Weighted clusters for the spin-1/2 Heisenberg model on a four-coordinated tetragonal net, J = (1, 1)

Spins 1/2 sit on an infinite four-coordinated tetragonal net. Its 3D cell has four sites (A1 to A4), and A4(0,0,−1) is A4 shifted by (0,0,−1) cells. Each cell's eight bonds form two symmetry classes:
class 1, J₁ = 1: A1–A2, A1–A3, A2–A4(0,0,−1), A3–A4 (making chains)
class 2, J₂ = 1: A1–A4(1,0,0), A1–A4(1,0,−1), A2–A3(0,1,0), A2–A3(0,1,−1) (making chains)
H = Σ J Sᵢ·Sⱼ counts each bond once, with ħ = 1. Bound the ground-state energy per site, e.

Bounds are rounded outwards (lower ones down, upper ones up), and a tiny safety margin can shift even round values. Unless stated otherwise, gaps and percentages come from the printed numbers.

Let c₁, c₂ be the means of ⟨S·S⟩ over each class. Then e = c₁ + c₂. Adding angular momenta shows 2c₁ + 2c₂ ≥ −3/2 on a four-arm star (A1, A2, A3, A4(1,0,0), A4(1,0,−1)). Multiplying by 0.5 gives e ≥ −0.7500.

Any state bounds e from above. These repeat a unit along the given cell vectors, perhaps with commuting or disjoint gates on top, so that interval arithmetic can evaluate them on the infinite lattice.
optimized unit | repeated by | e ≤
eight unentangled spins | (1,1,0) (1,−1,0) (0,0,1) | −0.5 + 10⁻⁶
eight spins with 16 commuting gates exp(−iθSᶻSᶻ), one a bond, in local axes | (1,1,0) (1,−1,0) (0,0,1) | −0.6394
one 16-site cluster | (1,1,0) (1,−1,0) (0,0,2) | −0.5935
one 16-site cluster joined by four 4-site gates | (1,1,1) (1,−1,1) (0,0,2) | −0.6381

For Anderson's cluster bound, spread one cell's total couplings, 4 for c₁ and 4 for c₂, over the matching terms in a cluster, to make an operator W. Averaged over its symmetry copies, ⟨W⟩ = 4e in the ground state, so e ≥ λ/4 for its lowest eigenvalue λ. The weights can be tuned, and other terms added with weights that cancel over equivalent places, since neither changes that average. These are six of 47 clusters tried with tuned weights, each the best trade-off of bound and simplicity in its size range, except IV, picked as a weaker contrast:
I, A1 with its four neighbours: A1, A4(1,0,0), A4(1,0,−1), A2, A3
II, A1 with its four neighbours and three further sites: A1, A4(1,0,0), A4(1,0,−1), A2(1,0,0), A3(1,0,0), A1(1,0,0), A2, A3
III, A1 with its four neighbours and six further sites: A1, A4(1,0,0), A4(1,0,−1), A2, A3, A1(0,0,1), A1(0,0,−1), A4, A4(0,0,−1), A2(0,−1,0), A3(0,1,0)
IV, a hexagon with six of its twelve neighbours: A1, A2, A3(0,1,0), A2(0,0,1), A1(0,0,1), A4(1,0,0), A3, A4, A3(0,1,1), A4(1,0,−1), A1(0,1,0), A2(1,0,1)
V, A1 with its four neighbours and eight further sites: A1, A4(1,0,0), A4(1,0,−1), A2, A3, A1(0,0,1), A1(0,0,−1), A4, A4(0,0,−1), A2(0,−1,0), A3(0,1,0), A2(0,−1,1), A3(0,1,−1)
VI, A1 with its four neighbours and nine further sites: A1, A2, A3, A4, A4(0,0,−1), A1(−1,0,0), A4(1,0,0), A4(1,0,−1), A1(0,0,1), A1(0,0,−1), A2(0,−1,0), A3(0,1,0), A2(0,−1,1), A3(0,1,−1)

The table has certified lower bounds on e, with the number of free weights in brackets. The gap is from a row's best bound to the best trial state's energy, relative to that energy's magnitude, 0.6394.
cluster | sites | bonds by class | equal weights | tuned weights | added pair terms | added four-site terms | gap | seconds
I | 5 | 2+2 | −0.7501 | none free | none free | none free | 17% | <0.1
II | 8 | 6+2 | −0.8233 | −0.7493 (2) | −0.7377 (5) | none free | 15% | 0.3
III | 11 | 4+6 | −0.8405 | −0.7396 (3) | −0.7236 (13) | −0.7223 (67) | 13% | 6
IV | 12 | 7+6 | −0.7957 | −0.7444 (5) | −0.7218 (16) | not run | 13% | 0.8
V | 13 | 4+8 | −0.7883 | −0.7196 (4) | −0.6974 (22) | not run | 9.1% | 3
VI | 14 | 4+10 | −0.7869 | −0.7191 (5) | −0.6972 (29) | not run | 9.0% | 8
On VI, tuned weights close 46% of the gap from −0.7869 and added pair terms 15%.

Number the sites of V from 1 to 13. Each row's terms share its weight evenly.
for | terms | equal weight | mean in a ground state of that W | tuned weight
c₁ | 1–4, 1–5 | 2 | −0.331 | 3
c₁ | 4–9, 5–8 | 2 | −0.515 | 1
c₂ | 1–2, 1–3 | 1 | −0.229 | 1.8
c₂ | 2–6, 3–7 | 1 | −0.669 | 0.2
c₂ | 4–11, 5–10 | 1 | −0.281 | 1
c₂ | 4–13, 5–12 | 1 | −0.281 | 1
Equal weights let c₂ be −0.669 on 2–6 but −0.229 on the equivalent 1–2. Tuning gives these two terms the weights 0.10 and 0.90, and both means become −0.354 in a mixture of the tuned W's lowest states. For total Sᶻ = 1/2, 3/2, 5/2, 7/2, 9/2, W's lowest levels are −2.8789, −2.8789, −2.8789, −2.6450, −2.1986, and no other sector goes below the least of them. With these rounded weights, interval Cholesky factorization proves W ≥ −2.8790, so e ≥ −0.7198. The table's −0.7196 comes from a separate certificate, with the weights tuned to seven decimals.

That optimum still tells apart operators that the lattice makes equivalent. Added terms equalize the sets (a), (b) and (c) in turn, each the best of up to four tried, using nine of the 18 further free weights.
set | added terms | mean just before its turn | weight
(a) | S·S on 1–6, 1–7 | 0.176 | −1.059
(a) | S·S on 2–3 | 0.238 | 0.476
(a) | S·S on 8–9 | 0.226 | 0.033
(a) | S·S on 10–12, 11–13 | 0.250 | 0.55
(b) | S·S on 1–8, 1–9 | 0.205 | 0.261
(b) | S·S on 4–5 | 0.185 | −0.544
(b) | S·S on 6–8, 7–9 | 0.234 | 0.283
(c) | S·S on 1–10, 1–11 | 0.206 | −0.192
(c) | S·S on 2–5, 3–4 | 0.207 | −0.105
(c) | S·S on 6–12, 7–13 | 0.222 | 0.098
(c) | S·S on 8–11, 9–10 | 0.210 | −0.003
(c) | S·S on 8–12, 9–13 | 0.235 | 0.202
The six earlier weights are now 2.772, 1.228, 1.554, 0.029, 1.168, 1.249. With this rounding, W ≥ −2.8027, so e ≥ −0.7007, a gain of 0.0191. With unrounded weights, the three steps bring 76.6%, 17.7% and 5.7% of the gain. The table's −0.6974 comes from a separate certificate, with all 22 free weights tuned to seven decimals.

The best lower bound is the table's entry for VI with added pair terms, whose certificate isn't printed. So −0.6972 ≤ e ≤ −0.6394, which is 0.1394 to 0.1972 below the unentangled state's −0.5. Quantum Monte Carlo on 1152 sites at temperature 1/40 gives an uncertified −0.6555 ± 0.0001, 72% of the way from the lower bound to the upper.
uncertified mean | optimum of cluster VI | best trial state | difference × coefficient in e
c₁ | −0.3493 | −0.3197 | 0.0296
c₂ | −0.3478 | −0.3197 | 0.0281
The last column adds up to 0.0577, which differs from cluster VI's gap of 0.0578 owing to rounding.

Retuning cluster V, without added terms, at other values of J₂ gives these bounds, beside its uncertified means:
J₂ | e ≥ | c₁ | c₂
0.25 | −0.5024 | −0.45 | −0.20
0.5 | −0.5615 | −0.43 | −0.27
0.75 | −0.6353 | −0.40 | −0.32
1.25 | −0.8116 | −0.34 | −0.38
1.5 | −0.9094 | −0.31 | −0.40
2 | −1.1165 | −0.27 | −0.43
Used as a trial state at another J₂, the original ground state has energy e + (c₂)(J₂ − 1), which can't be below that row's bound. Since e ≤ −0.6394, J₂ = 2 gives c₂ ≥ (−1.1165 + 0.6394)/1 ≥ −0.478 and J₂ = 0.25 gives c₂ ≤ (−0.5024 + 0.6394)/(−0.75) ≤ −0.182.